The order of the low levels of He₃H₂⁶⁺ (trigonal bipyramid, R = 2.5 bohr)

Two electrons move in the continuum around fixed nuclei: H(1) and H(2) are the poles of a trigonal bipyramid with every edge R, and He(1), He(2) and He(3) go round its equator, where R = 2.5. In atomic units Ĥ = h₁ + h₂ + 1/r₁₂, with h = −∇²/2 − 1/r_H(1) − 1/r_H(2) − 2/r_He(1) − 2/r_He(2) − 2/r_He(3). Energies omit the nuclear repulsion, 6·2/2.5 + 3·4/2.5 + 1/4.082 ≈ 9.845. The point group is D3h, with H(1) at (0, 0, 2.04) and He(1) at (1.44, 0, 0) and the others placed by symmetry. Levels are numbered 1¹A₁′, 2¹A₁′, … in each sector. How much of their order can be proved?

Bounds are rounded outwards (lower ones down, upper ones up). Gaps come from the printed numbers.

The states of h below −1.46 are counted by the eigenvalues above 1 of its Birman–Schwinger kernel. Expanding that in 1925 Sturmians, with a bound on the rest, shows that eigenvalue number 27 is at most 0.978, so there are only 26: 6×a₁′ + 5×e′ + 3×a₂″ + 3×e″ + a₂′. Gaussian orbitals |i⟩ approximate those. Bounds on their residuals prove h ≥ Σ eᵢ|i⟩⟨i| − 1.46(1 − P), where P projects on all 26. These are the main ones used below, with their radius about the centre of charge, their mean inverse distance from each kind of centre (which shows where they sit) and their e:

orbital | √⟨r²⟩ | ⟨1/r_H(1)⟩ | ⟨1/r_He(1)⟩ | e
1a₁′ | 1.44 | 0.44 | 0.87 | −4.679
1e′ | 1.60 | 0.40 | 0.97 | −4.323
1a₂″ | 1.88 | 0.67 | 0.49 | −3.298
2a₁′ | 1.87 | 0.65 | 0.63 | −3.091
2e′ | 2.0 | 0.39 | 0.56 | −2.695
3a₁′ | 2.2 | 0.53 | 0.51 | −2.664
1e″ | 2.2 | 0.44 | 0.48 | −2.446

Without repulsion a configuration has its bare energy, the sum of its e. A state with an electron outside P is only known to lie above −4.679 − 1.46 = −6.139, a ceiling on every bound from these orbitals. Bazley's projection restores part of the repulsion: by Cauchy–Schwarz, 1/r₁₂ is at least the operator that is (Q r₁₂ Q)⁻¹ on a set Q of configurations and 0 elsewhere, so that replacement lowers every level. Here Q holds all 676 products, and the true Ĥ in the same space gives upper bounds (46 s). Each gap is relative to the level's distance below the one-electron ion at −4.678.

level | leading configuration (uncertified) | its bare energy | lower | upper | gap
1¹A₁′ | (1a₁′)² 90% | −4.679 − 4.679 = −9.358 | −8.787 | −8.766 | 0.51%
1³E′ | 1a₁′ 1e′ over 99% | −4.679 − 4.323 = −9.002 | −8.568 | −8.557 | 0.28%
1¹E′ | 1a₁′ 1e′ 58% | −4.679 − 4.323 = −9.002 | −8.400 | −8.377 | 0.62%
1³A₂′ | (1e′)² over 99% | −4.323 − 4.323 = −8.646 | −8.237 | −8.223 | 0.39%
2¹E′ | (1e′)² 54% | −4.323 − 4.323 = −8.646 | −7.864 | −7.722 | 4.7%
2¹A₁′ | (1e′)² 75% | −4.323 − 4.323 = −8.646 | −7.797 | −7.670 | 4.2%
1³A₂″ | 1a₁′ 1a₂″ 98% | −4.679 − 3.298 = −7.977 | −7.526 | −7.513 | 0.46%
1¹A₂″ | 1a₁′ 1a₂″ 97% | −4.679 − 3.298 = −7.977 | −7.466 | −7.441 | 0.90%
1³A₁′ | 1a₁′ 2a₁′ 97% | −4.679 − 3.091 = −7.770 | −7.306 | −7.283 | 0.88%
3¹A₁′ | 1a₁′ 2a₁′ 74% | −4.679 − 3.091 = −7.770 | −7.235 | −7.162 | 2.9%
1³E″ | 1e′ 1a₂″ 98% | −4.323 − 3.298 = −7.621 | −7.175 | −7.159 | 0.64%
1¹E″ | 1e′ 1a₂″ 95% | −4.323 − 3.298 = −7.621 | −7.173 | −7.155 | 0.73%
2³E′ | 1e′ 2a₁′ 80% | −4.323 − 3.091 = −7.414 | −6.986 | −6.967 | 0.83%
3¹E′ | 1a₁′ 2e′ 45% | −4.679 − 2.695 = −7.374 | −6.956 | −6.931 | 1.1%
3³E′ | 1a₁′ 2e′ 78% | −4.679 − 2.695 = −7.374 | −6.915 | −6.889 | 1.2%
2³A₁′ | 1a₁′ 3a₁′ 95% | −4.679 − 2.664 = −7.343 | −6.911 | −6.883 | 1.3%
4¹A₁′ | 1a₁′ 3a₁′ 82% | −4.679 − 2.664 = −7.343 | −6.841 | −6.778 | 3.0%
4¹E′ | 1a₁′ 2e′ 41% | −4.679 − 2.695 = −7.374 | −6.838 | −6.761 | 3.7%
2³E″ | 1a₁′ 1e″ 96% | −4.679 − 2.446 = −7.125 | −6.703 | −6.682 | 1.0%
2¹E″ | 1a₁′ 1e″ 90% | −4.679 − 2.446 = −7.125 | −6.680 | −6.649 | 1.6%
3³A₁′ | 1e′ 2e′ 92% | −4.323 − 2.695 = −7.018 | −6.656 | −6.642 | 0.71%
5¹A₁′ | 1e′ 2e′ 69% | −4.323 − 2.695 = −7.018 | −6.600 | −6.570 | 1.6%

The same calculation puts every other level at −6.567 or above, so exactly 6·1 + 6·2 + 5·3 + 5·6 = 63 states lie lower, counting each level's spin and spatial degeneracy. The proved order is 1¹A₁′ < 1³E′ < 1¹E′ < 1³A₂′ < {2¹E′, 2¹A₁′} < 1³A₂″ < 1¹A₂″ < 1³A₁′ < {3¹A₁′, 1³E″, 1¹E″} < 2³E′ < 3¹E′ < {3³E′, 2³A₁′} < {4¹A₁′, 4¹E′} < 2³E″ < {2¹E″, 3³A₁′} < 5¹A₁′, with overlapping enclosures in braces.

Separate Temple–Lehmann bounds with correlated Gaussians narrow 1¹A₁′ to [−8.769806, −8.769295], 1³E′ to [−8.558715, −8.558189], 1¹E′ to [−8.38074, −8.38023] and 2¹E′ to [−7.7527, −7.7514].

Where one configuration makes up at least half of both a triplet and a singlet of the same symmetry, the best of these enclosures test Hund's rule. The means are those of the pure configuration in each spin:

configuration | levels | ⟨r₁₂⟩ | ⟨1/r₁₂⟩ | singlet − triplet | lower level
1a₁′ 1e′ | 1³E′, 1¹E′ | 2.42, 1.53 | 0.451, 0.955 | [0.177449, 0.178485] | triplet
1a₁′ 1a₂″ | 1³A₂″, 1¹A₂″ | 2.36, 2.12 | 0.478, 0.577 | [0.047, 0.085] | triplet
1a₁′ 2a₁′ | 1³A₁′, 3¹A₁′ | 2.25, 2.18 | 0.506, 0.625 | [0.048, 0.144] | triplet
1e′ 1a₂″ | 1³E″, 1¹E″ | 2.36, 2.34 | 0.478, 0.504 | [−0.014, 0.020] | undecided
1a₁′ 3a₁′ | 2³A₁′, 4¹A₁′ | 2.47, 2.38 | 0.473, 0.590 | [0.042, 0.133] | triplet
1a₁′ 1e″ | 2³E″, 2¹E″ | 2.52, 2.48 | 0.461, 0.508 | [0.002, 0.054] | triplet
1e′ 2e′ | 3³A₁′, 5¹A₁′ | 2.85, 2.60 | 0.396, 0.507 | [0.042, 0.086] | triplet